Ground-state energy of soft matter in 7 dimensions with the flat-topped repulsion exp(−(r/1.22)⁴)

Identical classical particles lie in 7 dimensions at mean density 1, with the pair energy v(r) = exp(−(r/1.22)⁴). They may coincide. Bound e₀, the infimum of the energy per particle e over all periodic configurations, with any cell and any number of particles in it.

Bounds are rounded outwards (lower ones down, upper ones up). Unless stated otherwise, gaps come from the printed bounds, and shares of the gap are rounded so that they add up.

Poisson summation gives, for any smooth and rapidly falling radial h,
e = [ĥ(0) − h(0)]/2 + ½ Σ n (v − h)(r) + ½ Σ m ĥ(k),
where n is the mean number of partners at distance r, m ≥ 0 is the Bragg intensity at |k| > 0 (1 for each reciprocal vector of a lattice), and transforms use exp(−2πik·x). The first term is Cohn and Kumar's bound if h ≤ v and ĥ ≥ 0. Numerically v̂(0) = 30.57, and v̂ dips to −0.17 at k = 0.95, so h = v isn't allowed. The E₇* crystal has its first Bragg shell at 1.346, and putting that at the dip would take (1.346/0.95)⁷ = 11 particles per site.

The best trial crystal from a wider scan, and four of its rivals, with each pair on a site costing v(0) = 1. Both v and e use the unrounded r, and e covers all shells, with the tail bounded.
crystal | per site | first three r (n) on other sites | v(r) | e, at most
D₇⁺ | 10 | 1.838 (640), 1.965 (840), 2.691 (4480) | 0.00578, 0.00119, 5.3×10⁻¹¹ | 6.852
D₇⁺ | 11 | 1.863 (704), 1.992 (924), 2.728 (4928) | 0.00433, 0.000819, 1.4×10⁻¹¹ | 6.904
D₇⁺ | 9 | 1.811 (576), 1.936 (756), 2.651 (4032) | 0.00781, 0.00177, 2.1×10⁻¹⁰ | 6.919
E₇ | 10 | 1.87 (1260), 2.645 (7560), 3.239 (20720) | 0.00400, 2.6×10⁻¹⁰, <10⁻¹² | 7.021
E₇ | 11 | 1.896 (1386), 2.681 (8316), 3.284 (22792) | 0.00294, 7.4×10⁻¹¹, <10⁻¹² | 7.036

A certificate of degree 3. With x = 0.5πr² and y = πk²/0.5, the transform takes x, x², x³ times e⁻ˣ to 3.5 − y, 15.75 − 9y + y², 86.625 − 74.25y + 16.5y² − y³ times 0.5^(−7/2) e⁻ʸ. So
h = (0.996 + 0.142x + 0.0782x² − 0.0193x³) e⁻ˣ has
ĥ = 0.5^(−7/2) (1.0527875 + 0.587225y − 0.24025y² + 0.0193y³) e⁻ʸ.
Interval arithmetic proves h ≤ v and ĥ ≥ 0. It's nearly tight at r = 0 (v = 1.000, h = 0.9960), r = 1.91 (v = 0.002460, h = 0.002421) and k = 1.06 (ĥ = 0.00015). With ĥ(0) = 11.911 it gives e₀ ≥ 5.4.

Higher degrees, verified in the same way, with the best of five widths. Gaps are relative to the upper bound. The shells (uncertified) are the first with a weight over 0.001 in the relaxed optimum, the cheapest n, m ≥ 0 that obey Poisson's formula to that degree. No configuration need have them.
degree | x/πr² | r (n) | k (m) | lower bound | gap | seconds (for that width)
3 | 0.5 | 0 (7.01), 1.914 (1749) | 1.059 (228) | 5.52 | 19% | 0.03
7 | 0.5 | 0 (8.59), 1.898 (1486), 2.82 (1.54×10⁴) | 0.996 (155), 1.48 (1636) | 6.396 | 6.7% | 0.05
15 | 0.5 | 0 (8.87), 1.895 (1435), 2.739 (1.06×10⁴) | 0.985 (145), 1.425 (1070) | 6.558 | 4.3% | 0.07
27 | 0.8 | 0 (8.89), 1.895 (1433), 2.734 (10220) | 0.985 (145), 1.421 (1033) | 6.568 | 4.1% | 0.1
Degree 41 gave no better verified bound. So 6.568 ≤ e₀ ≤ 6.852.

The gap, from unrounded values, shell by shell in the best trial state:
shell | n or m | share of gap
r = 0 | 9 | under 0.1%
r = 1.838 | 640 | 33.8%
r = 1.965 | 840 | 32.1%
k = 0.952 | 64 | 16.9%
k = 1.018 | 84 | 12.0%
k = 1.394 | 448 | 1.5%
Farther shells supply 3.7%.

The last h also proves e₀ ≥ 7.068ρ − 0.5 at every density ρ. If no two particles are closer than r₀, h ≤ v is only needed beyond it, and degree 41 gives e ≥ 6.628 for r₀ = 0.1, e ≥ 6.809 for r₀ = 0.2 and e ≥ 7.121 for r₀ = 0.3. So no configuration that keeps all particles 0.3 apart can reach e₀.